When does a star of 30 + 10 + 5 relativistic bosons with masses 1, 3 and 10 collapse?

In the 3D continuum, H = Σ √(pᵢ² + mᵢ²) − GΣ mᵢmⱼ/rᵢⱼ, with ħ = c = 1. The bosons are 30 of mass 1 (A), 10 of mass 3 (B) and 5 of mass 10 (C). Bound G*, the coupling beyond which H has no lower bound.

Final and intermediate bounds are rounded outwards (lower ones down, upper ones up), with each t rounded up. Gaps come from the printed bounds.

1. Sharing out the pairs. By Kato's inequality, √(p² + m²) ≥ |p| ≥ 2/(πr) about any point. Split each pair's attraction between its two ends, and call a particle's total its load. Then H ≥ 0 if G times every load is at most 2/π. In units of G, the strengths total 435 for AA, 405 for BB, 1000 for CC, 900 for AB, 1500 for AC and 1500 for BC.
Split evenly, each A carries (435 + 0.5·900 + 0.5·1500)/30 = 54.5, B carries (405 + 0.5·900 + 0.5·1500)/10 = 160.5 and C carries (1000 + 0.5·1500 + 0.5·1500)/5 = 500. So G* ≥ 2/(π·500) ≥ 0.001273.
If A takes all of AB, A takes all of AC and B takes all of BC, each A carries (435 + 900 + 1500)/30 = 94.5, B carries (405 + 1500)/10 = 190.5 and C carries (1000)/5 = 200. So G* ≥ 2/(π·200) ≥ 0.003183.

2. A collapsing state. √(p² + m²) ≤ |p| + m, and e^(−ar) has ⟨|p|⟩ = 8a/(3π). Clouds from e^(−ar) and e^(−br) have ⟨1/r₁₂⟩ = ab(a² + 3ab + b²)/(a + b)³, which is 5a/8 at a = b. Put A in a state so wide that only its rest mass counts, B in e^(−λr) and C in e^(−3λr). The kinetic energy is at most the rest mass plus 200λ/(3π). The attraction is Gλ times 405·5·1/8 + 1000·5·3/8 + 1500·3·(1² + 3·3 + 3²)/4³ ≥ 3464.0. If that wins, ⟨H⟩ → −∞ as λ grows, so G* ≤ 200/(3π·3464.0) ≤ 0.006127.

Result: 0.003183 ≤ G* ≤ 0.006127. Relative to the upper bound, 0.006127, the gaps are 79.2% (even split) and 48.0% (tuned split).

Below collapse, use √(p² + m²) ≥ t|p| + m√(1 − t²) with t ≥ πG·load/2, so that t|p| cancels each load. From above, ⟨√(p² + m²)⟩ ≤ √(⟨p²⟩ + m²). At G = 0.002, t = 0.297, 0.599, 0.629 puts the lowest energy above 30·√(1 − 0.297²) + 30·√(1 − 0.599²) + 50·√(1 − 0.629²) ≥ 91.53. Step 2's state at λ = 0.92 puts it below 30 + 10·√(0.92² + 3²) + 5·√(2.76² + 10²) − 0.002·0.92·3464.0 ≤ 106.88, against the rest mass 110.

Second case. The bosons are 30 of mass 1 (A), 10 of mass 4 (B) and 5 of mass 6 (C).

1. Sharing out the pairs. In units of G, the strengths total 435 for AA, 720 for BB, 360 for CC, 1200 for AB, 900 for AC and 1200 for BC.
Split evenly, each A carries (435 + 0.5·1200 + 0.5·900)/30 = 49.5, B carries (720 + 0.5·1200 + 0.5·1200)/10 = 192 and C carries (360 + 0.5·900 + 0.5·1200)/5 = 282. So G* ≥ 2/(π·282) ≥ 0.002257.
If A takes all of AB, A takes all of AC and B takes 0.67 of BC, each A carries (435 + 1200 + 900)/30 = 84.5, B carries (720 + 0.67·1200)/10 = 152.4 and C carries (360 + 0.33·1200)/5 = 151.2. So G* ≥ 2/(π·152.4) ≥ 0.004177.

2. A collapsing state. Put A in a state so wide that only its rest mass counts, B in e^(−3λr) and C in e^(−4λr). The kinetic energy is at most the rest mass plus 400λ/(3π). The attraction is Gλ times 720·5·3/8 + 360·5·4/8 + 1200·3·4·(3² + 3·3·4 + 4²)/7³ ≥ 4810.9. If that wins, ⟨H⟩ → −∞ as λ grows, so G* ≤ 400/(3π·4810.9) ≤ 0.008822.

Result: 0.004177 ≤ G* ≤ 0.008822. Relative to the upper bound, 0.008822, the gaps are 74.4% (even split) and 52.7% (tuned split).

At G = 0.003, t = 0.399, 0.719, 0.713 puts the lowest energy above 30·√(1 − 0.399²) + 40·√(1 − 0.719²) + 30·√(1 − 0.713²) ≥ 76.34. Step 2's state at λ = 0.42 puts it below 30 + 10·√(1.26² + 4²) + 5·√(1.68² + 6²) − 0.003·0.42·4810.9 ≤ 97.03, against the rest mass 100.

Third case. The bosons are 30 of mass 1 (A), 10 of mass 4 (B) and 5 of mass 10 (C).

1. Sharing out the pairs. In units of G, the strengths total 435 for AA, 720 for BB, 1000 for CC, 1200 for AB, 1500 for AC and 2000 for BC.
Split evenly, each A carries (435 + 0.5·1200 + 0.5·1500)/30 = 59.5, B carries (720 + 0.5·1200 + 0.5·2000)/10 = 232 and C carries (1000 + 0.5·1500 + 0.5·2000)/5 = 550. So G* ≥ 2/(π·550) ≥ 0.001157.
If A takes all of AB, A takes all of AC and B takes 0.88 of BC, each A carries (435 + 1200 + 1500)/30 = 104.5, B carries (720 + 0.88·2000)/10 = 248 and C carries (1000 + 0.12·2000)/5 = 248. So G* ≥ 2/(π·248) ≥ 0.002567.

2. A collapsing state. Put A in a state so wide that only its rest mass counts, B in e^(−λr) and C in e^(−2λr). The kinetic energy is at most the rest mass plus 160λ/(3π). The attraction is Gλ times 720·5·1/8 + 1000·5·2/8 + 2000·2·(1² + 3·2 + 2²)/3³ ≥ 3329.6. If that wins, ⟨H⟩ → −∞ as λ grows, so G* ≤ 160/(3π·3329.6) ≤ 0.005099.

Result: 0.002567 ≤ G* ≤ 0.005099. Relative to the upper bound, 0.005099, the gaps are 77.3% (even split) and 49.7% (tuned split).

At G = 0.001, t = 0.165, 0.390, 0.390 puts the lowest energy above 30·√(1 − 0.165²) + 40·√(1 − 0.390²) + 50·√(1 − 0.390²) ≥ 112.46. Step 2's state at λ = 0.75 puts it below 30 + 10·√(0.75² + 4²) + 5·√(1.5² + 10²) − 0.001·0.75·3329.6 ≤ 118.76, against the rest mass 120.